How many s, p, d, f and g electrons does Md³⁵⁺ have?

The mendelevium ion Md³⁵⁺ has 66 electrons and a fixed nucleus, with H = Σᵢ(−½∇ᵢ² − 101/rᵢ) + W (continuum, nonrelativistic, atomic units), where W sums 1/rᵢⱼ over 2145 pairs. Let n count the electrons with orbital angular momentum l. Bound ⟨n⟩ in an exact ground state, of energy E.

Bounds are rounded outwards (lower ones down, upper ones up). The gap and percentages come from the printed numbers.

The Hartree–Fock determinant [Kr] 4d¹⁰ 4f¹⁴ 5s² 5p⁴ ³P gives E ≤ −31464. So for any number t, a lower bound L on H + tn gives, in the ground state, t⟨n⟩ ≥ L − E ≥ L + 31464. Smearing the 66 electrons to Gaussians of width s lowers their repulsion, and their difference from a screening charge (charges q shaped like exp(−r²/a²)) has a positive Coulomb energy. Dropping that square gives Onsager's inequality W ≥ Σᵢu(rᵢ) − D, with u(r) = maxₛ[Σq erf(r/√(a² + s²))/r − 1/(√(2π)s)] and D = ΣΣqq′/√(π(a² + a′²)). That leaves independent electrons, whose lowest levels we add up. At t = 0, (q, a) = (2.5, 0.017), (9.8, 0.056), (21.7, 0.15), (31.3, 0.32) gives D ≤ 9190.76 (the unrounded sum of self-energies near 147, 684, 1252, 1221 and cross terms near 472, 406, 276, 1499, 1065, 2169). At a few radii, with one term for each Gaussian and the smeared electron's self-energy last, adding the terms as rounded:

r | best s | u(r) | screened charge 101 − ru
0.01 | 0.011 | 129 + 192 + 163 + 110 − 36 = 558 | 95.4
0.02 | 0.013 | 102 + 185 + 162 + 110 − 31 = 528 | 90.4
0.05 | 0.022 | 49.5 + 149.0 + 155.8 + 109.2 − 18.1 = 445.4 | 78.7
0.1 | 0.035 | 25.0 + 94.8 + 139.2 + 106.3 − 11.4 = 353.9 | 65.6
0.2 | 0.058 | 12.5 + 49.0 + 100.0 + 96.3 − 6.9 = 250.9 | 50.8
0.5 | 0.15 | 5.00 + 19.60 + 43.36 + 59.76 − 2.66 = 125.06 | 38.5
1 | 0.39 | 2.50 + 9.80 + 21.68 + 31.14 − 1.02 = 64.10 | 36.9

Lower bounds on the filled levels of −½∇² − 101/r + u are 1s² −4558.63, 2s² −847.22, 2p⁶ −825.76, 3s² −253.21, 3p⁶ −242.12, 3d¹⁰ −220.89, 4s² −97.17, 4p⁶ −91.75, 4d¹⁰ −81.43, 4f¹⁴ −67.02, 5s² −49.06, 5p⁴ −46.57, so E ≥ −22716.12 − 9190.76 ≥ −31907. That gap, 443 or 1.4% of the upper bound's size, gets divided by t, so t can't be small, while a large t distorts the atom.

The term tn shifts every level of one l by t, so t > 0 bounds the count from below and t < 0 from above. Each time the screening is refitted and the levels are refilled. An l that the determinant leaves empty is only lowered. The table has the best t tried from a round series, and, if that gives information, a smaller and a larger one.

l | t | L | count
s | 100 | −31191 | ≥ 2.7
s | 200 | −30591 | ≥ 4.3
s | 500 | −29361 | ≥ 4.2
s | −30 | −32240 | ≤ 25.9
s | −70 | −32838 | ≤ 19.7
s | −150 | −35164 | ≤ 24.7
p | 100 | −30381 | ≥ 10.8
p | 200 | −29181 | ≥ 11.4
p | 500 | −27272 | ≥ 8.3
p | −30 | −32622 | ≤ 38.6
p | −70 | −33802 | ≤ 33.4
p | −150 | −37355 | ≤ 39.3
d | 20 | −31507 | ≥ −2.2 (no information)
d | 50 | −30947 | ≥ 10.3
d | 100 | −30446 | ≥ 10.1
d | −20 | −32394 | ≤ 46.5
d | −50 | −33281 | ≤ 36.4
d | −100 | −35296 | ≤ 38.4
f | 5000 | −31470 | ≥ −0.1 (no information)
f | −20 | −32238 | ≤ 38.7
f | −50 | −32856 | ≤ 27.9
f | −100 | −34476 | ≤ 30.2
g | −20 | −31922 | ≤ 22.9
g | −50 | −32199 | ≤ 14.7
g | −100 | −33446 | ≤ 19.9

With the s levels lowered by 70, (q, a) = (3.8, 0.021), (16, 0.078), (36.3, 0.24), (9, 1.1) gives D ≤ 8405.59 and, per electron, the lower bounds 1s² −4643.34, 2s² −931.66, 2p⁶ −840.09, 3s² −337.58, 3p⁶ −256.46, 3d¹⁰ −235.22, 4s² −178.36, 5s² −126.09, 6s² −103.73, 4p⁶ −102.98, 4d¹⁰ −92.88, 7s² −92.34, 8s² −85.90, 9s² −81.91, 10s² −79.27, 4f⁸ −79.20, so H + tn ≥ −24432.14 − 8405.59 ≥ −32838. Compared with t = 0, the filling has 2 more in 6s, 2 more in 7s, 2 more in 8s, 2 more in 9s and 2 more in 10s, with 6 fewer in 4f and 4 fewer in 5p. Hence the s count is ≤ (−32838 + 31464)/(−70) ≤ 19.7.

With the d levels raised by 50, (q, a) = (2.5, 0.017), (8.5, 0.053), (27.2, 0.15), (27.5, 0.41) gives D ≤ 8733.32 and, per electron, the lower bounds 1s² −4568.76, 2s² −857.31, 2p⁶ −836.01, 3s² −261.64, 3p⁶ −250.65, 3d¹⁰ −179.76, 4s² −103.14, 4p⁶ −97.79, 4f¹⁴ −73.66, 5s² −51.10, 5p⁶ −48.56, 5f⁸ −37.81, so H + tn ≥ −22213.28 − 8733.32 ≥ −30947. Compared with t = 0, the filling has 2 more in 5p and 8 more in 5f, with 10 fewer in 4d. Hence the d count is ≥ (−30947 + 31464)/50 ≥ 10.3.

With the g levels lowered by 50, (q, a) = (3.1, 0.019), (12.4, 0.065), (19.4, 0.17), (30.7, 0.4) gives D ≤ 8371.73 and, per electron, the lower bounds 1s² −4577.42, 2s² −866.43, 2p⁶ −844.83, 3s² −270.40, 3p⁶ −259.60, 3d¹⁰ −239.10, 4s² −106.62, 4p⁶ −101.36, 4d¹⁰ −91.57, 5g¹⁸ −82.55, 4f² −78.69, so H + tn ≥ −23826.46 − 8371.73 ≥ −32199. Compared with t = 0, the filling has 18 more in 5g, with 12 fewer in 4f, 2 fewer in 5s and 4 fewer in 5p. Hence the g count is ≤ (−32199 + 31464)/(−50) ≤ 14.7.

Taking the best rows, and that each count lies between 0 and 66:

l | determinant | certified
s | 2 + 2 + 2 + 2 + 2 | 4.3 to 19.7
p | 6 + 6 + 6 + 4 | 11.4 to 33.4
d | 10 + 10 | 10.3 to 36.4
f | 14 | 0.0 to 27.9
g | 0 | 0.0 to 14.7

The lower bounds account for 26.0 of the 66 electrons, or 39%. The table shows a positive mean count for s, p and d, and leaves that open for f and g.